Temple–Kato bounds from the top down for a hindered plane rotor

(a) A plane rotor has H = −d²/dθ² + V with V = (1/2) cos θ + (1/10) cos 3θ, on 2π-periodic functions and in units of its rotational constant. E₀ < E₁ < … are its levels among states even in θ. Starting from a crude lower bound on E₂, enclose E₁ and then E₀.
(b) As in (a), with V = (1/2) cos θ + (1/5) cos 3θ.

Bounds are rounded outwards (lower ones down, upper ones up), and energy variances are rounded up. Gaps and percentages come from the rounded numbers as printed.

(a) With c = cos θ ∈ [−1, 1], V = 2c³/5 + c/5.

Without V, level n is n². Since
  V + 3/5 = 2c³/5 + c/5 + 3/5 = (c + 1)[(2/5)(c − 1/2)² + 1/2] ≥ 0
min–max gives E₂ ≥ 4 − 3/5 = 17/5.

Write η for a state's mean energy and σ² for its variance. For χ = 3/10 + c − c²/5, (H − 1)χ = −2c⁵/25 + 2c⁴/5 + 2c³/25 − 2c²/5 + 3c/50 + 1/10. Averaging over the normalized measure, ⟨cⁿ⁺²⟩/⟨cⁿ⟩ = (n + 1)/(n + 2) and odd moments vanish, so ⟨c²⟩ = 1/2, ⟨c⁴⟩ = 3/8, ⟨c⁶⟩ = 5/16, ⟨c⁸⟩ = 35/128 and ⟨c¹⁰⟩ = 63/256. Then
  ‖χ‖² = ⟨c⁴/25 − 2c³/5 + 22c²/25 + 3c/5 + 9/100⟩ = 3/200 + 11/25 + 9/100 = 109/200
  (χ, (H − 1)χ) = ⟨2c⁷/125 − 4c⁶/25 + 9c⁵/25 + 7c⁴/25 − 97c³/250 − 2c²/25 + 59c/500 + 3/100⟩ = −1/20 + 21/200 − 1/25 + 3/100 = 9/200
  ‖(H − 1)χ‖² = ⟨4c¹⁰/625 − 8c⁹/125 + 92c⁸/625 + 16c⁷/125 − 202c⁶/625 − 4c⁵/125 + 156c⁴/625 − 4c³/125 − 191c²/2500 + 3c/250 + 1/100⟩ = 63/40000 + 161/4000 − 101/1000 + 117/1250 − 191/5000 + 1/100 = 249/40000
so η₁ = 1 + (9/200)/(109/200) = 118/109 and σ₁² = (249/40000)/(109/200) − (9/109)² < 0.00461. As (H − E₁)(H − 17/5) ≥ 0, E₁ ≥ 118/109 − 0.00461/(17/5 − 118/109) > 1.0805.

Now E₁ ≥ 17/16 serves in Temple's inequality for the lowest level. For ψ = 1 − c/2 + c²/10, Hψ = c⁵/25 − c⁴/5 + 21c³/50 + 3c²/10 − 3c/10 − 1/5. With the same moments,
  ‖ψ‖² = ⟨c⁴/100 − c³/10 + 9c²/20 − c + 1⟩ = 3/800 + 9/40 + 1 = 983/800
  (ψ, Hψ) = ⟨c⁷/250 − c⁶/25 + 91c⁵/500 − 19c⁴/50 + 6c³/25 + 43c²/100 − c/5 − 1/5⟩ = −1/80 − 57/400 + 43/200 − 1/5 = −7/50
  ‖Hψ‖² = ⟨c¹⁰/625 − 2c⁹/125 + 46c⁸/625 − 18c⁷/125 + 81c⁶/2500 + 89c⁵/250 − 41c⁴/500 − 87c³/250 − 3c²/100 + 3c/25 + 1/25⟩ = 63/160000 + 161/8000 + 81/8000 − 123/4000 − 3/200 + 1/25 = 3983/160000
so η = (−7/50)/(983/800) = −112/983 and σ² = (3983/160000)/(983/800) − (112/983)² < 0.00728. Thus E₀ ≥ −112/983 − 0.00728/(17/16 + 112/983) > −0.1202.

Since E₀ ≤ −112/983, also (H + 112/983)(H − E₁) ≥ 0, and χ gives Kato's E₁ ≤ 118/109 + 0.00461/(118/109 + 112/983) < 1.0865.

So −0.1202 ≤ E₀ ≤ −0.1139, a gap of 1.3% of the zero-point energy (0.485). Numerically (uncertified) E₀ ≈ −0.11501. On the same scale the lower bound misses it by 1.1%, and the upper by 0.23%. The interval 1.0805 ≤ E₁ ≤ 1.0865, around the numerical 1.08425, is 0.50% of the numerical spacing. Note that η₁ ≈ 1.08257 lies below E₁, so it is no upper bound.

(b) With c = cos θ ∈ [−1, 1], V = 4c³/5 − c/10.

Without V, level n is n². Since
  V + 7/10 = 4c³/5 − c/10 + 7/10 = (c + 1)[(4/5)(c − 1/2)² + 1/2] ≥ 0
min–max gives E₂ ≥ 4 − 7/10 = 33/10.

For χ = 3/8 + c − c²/4, (H − 1)χ = −c⁵/5 + 4c⁴/5 + 13c³/40 − 17c²/20 − 3c/80 + 1/8. Averaging over the normalized measure, ⟨cⁿ⁺²⟩/⟨cⁿ⟩ = (n + 1)/(n + 2) and odd moments vanish, so ⟨c²⟩ = 1/2, ⟨c⁴⟩ = 3/8, ⟨c⁶⟩ = 5/16, ⟨c⁸⟩ = 35/128 and ⟨c¹⁰⟩ = 63/256. Then
  ‖χ‖² = ⟨c⁴/16 − c³/2 + 13c²/16 + 3c/4 + 9/64⟩ = 3/128 + 13/32 + 9/64 = 73/128
  (χ, (H − 1)χ) = ⟨c⁷/20 − 2c⁶/5 + 103c⁵/160 + 67c⁴/80 − 23c³/32 − 31c²/80 + 71c/640 + 3/64⟩ = −1/8 + 201/640 − 31/160 + 3/64 = 27/640
  ‖(H − 1)χ‖² = ⟨c¹⁰/25 − 8c⁹/25 + 51c⁸/100 + 43c⁷/50 − 1983c⁶/1600 − 53c⁵/80 + 1437c⁴/1600 + 29c³/200 − 1351c²/6400 − 3c/320 + 1/64⟩ = 63/6400 + 357/2560 − 1983/5120 + 4311/12800 − 1351/12800 + 1/64 = 227/25600
so η₁ = 1 + (27/640)/(73/128) = 392/365 and σ₁² = (227/25600)/(73/128) − (27/365)² < 0.0101. As (H − E₁)(H − 33/10) ≥ 0, E₁ ≥ 392/365 − 0.0101/(33/10 − 392/365) > 1.0694.

Now E₁ ≥ 17/16 serves in Temple's inequality for the lowest level. For ψ = 1 − c/2, Hψ = −2c⁴/5 + 4c³/5 + c²/20 − 3c/5. With the same moments,
  ‖ψ‖² = ⟨c²/4 − c + 1⟩ = 1/8 + 1 = 9/8
  (ψ, Hψ) = ⟨c⁵/5 − 4c⁴/5 + 31c³/40 + 7c²/20 − 3c/5⟩ = −3/10 + 7/40 = −1/8
  ‖Hψ‖² = ⟨4c⁸/25 − 16c⁷/25 + 3c⁶/5 + 14c⁵/25 − 383c⁴/400 − 3c³/50 + 9c²/25⟩ = 7/160 + 3/16 − 1149/3200 + 9/50 = 167/3200
so η = (−1/8)/(9/8) = −1/9 and σ² = (167/3200)/(9/8) − (1/9)² < 0.0341. Thus E₀ ≥ −1/9 − 0.0341/(17/16 + 1/9) > −0.1402.

Since E₀ ≤ −1/9, also (H + 1/9)(H − E₁) ≥ 0, and χ gives Kato's E₁ ≤ 392/365 + 0.0101/(392/365 + 1/9) < 1.0825.

So −0.1402 ≤ E₀ ≤ −0.1111, a gap of 5.0% of the zero-point energy (0.583). Numerically (uncertified) E₀ ≈ −0.11743. On the same scale the lower bound misses it by 3.9%, and the upper by 1.1%. The interval 1.0694 ≤ E₁ ≤ 1.0825, around the numerical 1.07384, is 1.1% of the numerical spacing.